Building the Kantorovich potential of four electrons on 9 sites of a simple cubic lattice

A finite lattice model has four electrons, at most one per site. The sites are A (1,0,0), B (1,0,1), C (1,1,1), D (2,1,1), E (0,2,1), F (1,2,1), G (0,3,1), H (1,3,1), J (1,0,2). The Coulomb pair energy 120/r is rounded to w = 120, 85, 69, 60, 54, 49, 42, 40, 38, 36 at squared distances r² = 1, 2, 3, 4, 5, 6, 8, 9, 10, 11. The mean occupations are ρ = A 0.3, B 0.7, C 0.4, D 0.3, E 0.6, F 0.6, G 0.7, H 0.2, J 0.2. A plan is a mixture of configurations (lists of occupied sites) with these means, and V is the least mean repulsion of any plan. No quantum state with these occupations has less.

The pair energies are
    B   C   D  E   F   G   H   J
A 120  85  69 49  54  36  38  60
B     120  85 54  60  38  40 120
C         120 85 120  54  60  85
D             54  85  42  54  69
E                120 120  85  49
F                     85 120  54
G                        120  36
H                             38

Given any potential u on the sites, call a configuration's repulsion minus its sum of u its net energy. If c is the lowest of the 126 net energies, averaging gives V ≥ c + Σ u_i ρ_i. Start from u = 0. The lowest configuration is ADGJ, so V ≥ c = 69 + 36 + 60 + 42 + 69 + 36 = 312.

If every lowest configuration has at most k electrons in a set S, but ρ(S) > k, raising u on S by δ gains δ(ρ(S) − k), until a fuller configuration ties. Each step scans many sets for an S with a large gain. It lists the configurations that are lowest, then one that ties with them soonest and its present net energy.
1. S = BCEG has ρ = 2.4 but gets 1 from ADGJ. AEGJ has 2 there, at 350, so δ = 38. Now u = (0, 38, 38, 0, 38, 0, 38, 0, 0), c = 274, V ≥ 365.2.
2. S = CEF has ρ = 1.6 but gets at most 1 from ADGJ, AEGJ. ACEG has 2 there, at 429 − 38 − 38 − 38 = 315, so δ = 41. Now u = (0, 38, 79, 0, 79, 41, 38, 0, 0), c = 233, V ≥ 389.8.
3. S = CDF has ρ = 1.3 but gets at most 1 from ACEG, AEGJ, CEGJ. ACFG has 2 there, at 434 − 79 − 41 − 38 = 276, so δ = 43. Now u = (0, 38, 122, 43, 79, 84, 38, 0, 0), c = 190, V ≥ 402.7.
4. S = ABEFHJ has ρ = 2.6 but gets 2 from ACEG, ACFG, CEGJ, CFGJ. ACEH has 3 there, at 402 − 122 − 79 = 201, so δ = 11. Now u = (11, 49, 122, 43, 90, 95, 38, 11, 11), c = 168, V ≥ 409.3.
5. S = EFGH has ρ = 2.1 but gets 2 from ACEG, ACEH, ACFG, CEGJ, CEHJ, CFGJ. BEFG has 3 there, at 477 − 49 − 90 − 95 − 38 = 205, so δ = 37. Now u = (11, 49, 122, 43, 127, 132, 75, 48, 11), c = 94, V ≥ 413.
6. S = ABCDEFJ has ρ = 3.1 but gets 3 from ACEG, ACEH, ACFG, BEFG, CEGJ, CEHJ, CFGJ. AEFJ has 4 there, at 386 − 11 − 127 − 132 − 11 = 105, so δ = 11. Now u = (22, 60, 133, 54, 138, 143, 75, 48, 22), c = 61, V ≥ 414.1.
7. S = BCD has ρ = 1.4 but gets at most 1 from ACEG, ACEH, ACFG, AEFJ, BEFG, CEGJ, CEHJ, CFGJ. BDEF has 2 there, at 458 − 60 − 54 − 138 − 143 = 63, so δ = 2. Now u = (22, 62, 135, 56, 138, 143, 75, 48, 22), c = 59, V ≥ 414.9.
8. S = ABJ has ρ = 1.2 but gets 1 from ACEG, ACEH, ACFG, BDEF, BDFG, BEFG, CEGJ, CEHJ, CFGJ. AEFJ has 2 there, at 386 − 22 − 138 − 143 − 22 = 61, so δ = 2. Now u = (24, 64, 135, 56, 138, 143, 75, 48, 24), c = 57, V ≥ 415.3.
9. S = BC has ρ = 1.1 but gets at most 1 from ACEG, ACEH, ACFG, AEFJ, BDEF, BDFG, BEFG, CEGJ, CEHJ, CFGJ. BCEG has 2 there, at 471 − 64 − 135 − 138 − 75 = 59, so δ = 2. Now u = (24, 66, 137, 56, 138, 143, 75, 48, 24), c = 55, V ≥ 415.5.
10. S = ABJ has ρ = 1.2 but gets 1 from ACEG, ACEH, ACFG, BCEG, BCEH, BDEF, BDFG, BEFG, CEGJ, CEHJ, CFGJ. AEFJ has 2 there, at 386 − 24 − 138 − 143 − 24 = 57, so δ = 2. Now u = (26, 68, 137, 56, 138, 143, 75, 48, 26), c = 53, V ≥ 415.9.
11. S = ABGHJ has ρ = 2.1 but gets at most 2 from ACEG, ACEH, ACFG, AEFJ, BCEG, BCEH, BDEF, BDFG, BEFG, CEGJ, CEHJ, CFGJ. AFGJ has 3 there, at 325 − 26 − 143 − 75 − 26 = 55, so δ = 2. Now u = (28, 70, 137, 56, 138, 143, 77, 50, 28), c = 49, V ≥ 416.1.

The lowest configurations can now be mixed into ρ, and such a plan attains the bound:
probability | configuration | repulsion | sum of u
0.3 | BDFG | 85 + 60 + 38 + 85 + 42 + 85 = 395 | 346
0.2 | BCEG | 120 + 54 + 38 + 85 + 54 + 120 = 471 | 422
0.1 | ACEH | 85 + 49 + 38 + 85 + 60 + 85 = 402 | 353
0.1 | AEFJ | 49 + 54 + 60 + 120 + 49 + 54 = 386 | 337
0.1 | AFGJ | 54 + 36 + 60 + 85 + 54 + 36 = 325 | 276
0.1 | BCEH | 120 + 54 + 40 + 85 + 60 + 85 = 444 | 395
0.1 | BEFG | 54 + 60 + 38 + 120 + 120 + 85 = 477 | 428
Hence V = 0.3·395 + 0.2·471 + 0.1·402 + 0.1·386 + 0.1·325 + 0.1·444 + 0.1·477 = 416.1, which is 119 below the mean field, Σ_{i<j} w_ij ρ_i ρ_j = 535.1. Relative to that 119, the gap was 87% initially, 11% after step 3, 1.7% after step 6, 0.50% after step 9 and 0.17% after step 10.